Blume–Emery–Griffiths model on the lattice of coupled ladders, with J₁, J₁′, J₂, K₁ and D

The infinite lattice of coupled ladders has sites (0,0), (3,0), repeated with periods (0,3) and (7,0), with metric R² = x² + y². Each site has a spin S = 0 or ±1, and H = Σ J SᵢSⱼ + Σ K Sᵢ²Sⱼ² + Σ D Sᵢ², counting each pair once, with couplings labelled by symmetry class.

class | R² | example | pairs per site
1 | 9 | (0,0) to (0,3) | 1
1′ | 9 | (0,0) to (3,0) | 1/2
2 | 16 | (−4,0) to (0,0) | 1/2

Bound the ground-state energy per site, E₀, for (J₁, J₁′, J₂, K₁, D) = (4, 3, −1, 2, 1), (5, −4, 2, 1, 1) and (−5, 5, −3, 2, 1).

With spatial averages Q = ⟨S²⟩, C = ⟨SᵢSⱼ⟩ and X = ⟨Sᵢ²Sⱼ²⟩, the energy per site is E = J₁C₁ + (1/2)J₁′C₁′ + (1/2)J₂C₂ + K₁X₁ + DQ. An inequality that holds in every state of a small cluster can be averaged over all the cluster's symmetry images. That makes it a linear constraint on these moments in any configuration, periodic or not. Below, a, b, c, … are the values on a cluster's sites, in order, and brackets give the classes of their pairs. Each step adds a constraint that the last optimum violates, and minimizes E again. The steps were picked from a wider search, with the final certificate known.

For (4, 3, −1, 2, 1), E = Q + 4C₁ + (3/2)C₁′ − (1/2)C₂ + 2X₁. Term by term, E ≥ −6 at the moments (Q, C₁, C₁′, C₂, X₁) = (0, −1, −1, 1, 0).
On the pair a (−4,0), b (0,0) [in class 2], the integer N = b−a has ⟨N⟩ = 0 and ⟨N²⟩ = 2Q − 2C₂, so N(N−1) ≥ 0 gives L₁ = Q − C₂ ≥ 0. It was −1 at the last optimum; now linear programming gives E ≥ −11/2 at (0, −1, −1, 0, 0).
On (0,0), (0,3) [in class 1], ab + a²b² ≥ 0 in all 3² states, so L₂ = C₁ + X₁ ≥ 0. It was −1; now E ≥ −7/2 at (0, −1, −1, 0, 1).
On the sites of L₂, a² + b² − 2a²b² ≥ 0 in all 3² states, so L₃ = Q − X₁ ≥ 0. It was −1; now E ≥ −3 at (1, −1, −1, 1, 1).
The certificate is E + 3 = (1/2)L₁ + (5/2)L₂ + (1/2)L₃ + (3/2)(1 + C₁) + (3/2)(1 + C₁′), in which no term is negative. From above, a search of periodic cells suggests S = −1 where x + y ≡ 0 mod 2; otherwise S = +1 (4-site cell). Per cell SᵢSⱼ sums to −4 over 4, −2 over 2 and 2 over 2 pairs, which matches the optimum, so E₀ = −3.
Relative to the ordering energy (a uniformly random configuration’s energy minus this one’s), 14/9 + 3 = 41/9, the gap went 66%, 55%, 11%, 0, and dropping one constraint reopens it to 55% (L₂) or 11% (L₃). Dropping just L₁ costs nothing. For general couplings the multipliers are −J₂/2 on L₁, (J₂ + 2K₁ + 2D)/2 on L₂, (J₂ + 2D)/2 on L₃, (2J₁ − J₂ − 2K₁ − 2D)/2 on (1 + C₁) and J₁′/2 on (1 + C₁′). Varying D alone, the proof holds for 1/2 ≤ D ≤ 5/2.

For (5, −4, 2, 1, 1), E = Q + 5C₁ − 2C₁′ + C₂ + X₁. With L₁ to L₃, E ≥ −6 at (1, −1, 1, −1, 1).
The certificate is E + 6 = 2L₂ + L₃ + 3(1 + C₁) + 2(1 − C₁′) + (1 + C₂). Take S = −1 where x + 7y ≡ 0, 3 mod 14; otherwise S = +1 (4-site cell). Per cell SᵢSⱼ sums to −4 over 4, 2 over 2 and −2 over 2 pairs, which matches the optimum, so E₀ = −6.
Relative to the ordering energy, 10/9 + 6 = 64/9, dropping one constraint reopens the gap to 28% (L₂) or 14% (L₃). As X₁ = 1 + L₂ − (1 + C₁), and X₁ ≤ 1 always, any configuration within ε of E₀ has 1 − (1/3)ε ≤ X₁ ≤ 1.

For (−5, 5, −3, 2, 1), E = Q − 5C₁ + (5/2)C₁′ − (3/2)C₂ + 2X₁. With L₁ to L₃, E ≥ −8 at (1, 1, −1, 1, 0).
On the sites of L₂, −ab + a²b² ≥ 0 in all 3² states, so L₄ = −C₁ + X₁ ≥ 0. It was −1; now E ≥ −6 at (1, 1, −1, 1, 1).
The certificate is E + 6 = L₁ + 2L₄ + 3(1 − C₁) + (5/2)(1 + C₁′) + (1/2)(1 − C₂). Take S = −1 where x ≡ 0 mod 2; otherwise S = +1 (4-site cell). Per cell SᵢSⱼ sums to 4 over 4, −2 over 2 and 2 over 2 pairs, which matches the optimum, so E₀ = −6.
Relative to the ordering energy, 14/9 + 6 = 68/9, the gap went 26%, 0, and dropping one constraint reopens it to 26% (L₄). Dropping just L₁ costs nothing. The simpler choice of S = −1 where x ≡ 3 mod 7; otherwise S = +1 (2-site cell) has moments (1, 1, −1, −1, 1), so the certificate's nonzero terms are L₁ = 2 and 1 − C₂ = 2, and it lies 2 + (1/2)·2 = 3 above the lower bound.

The searches whose results were kept took 0.2 s.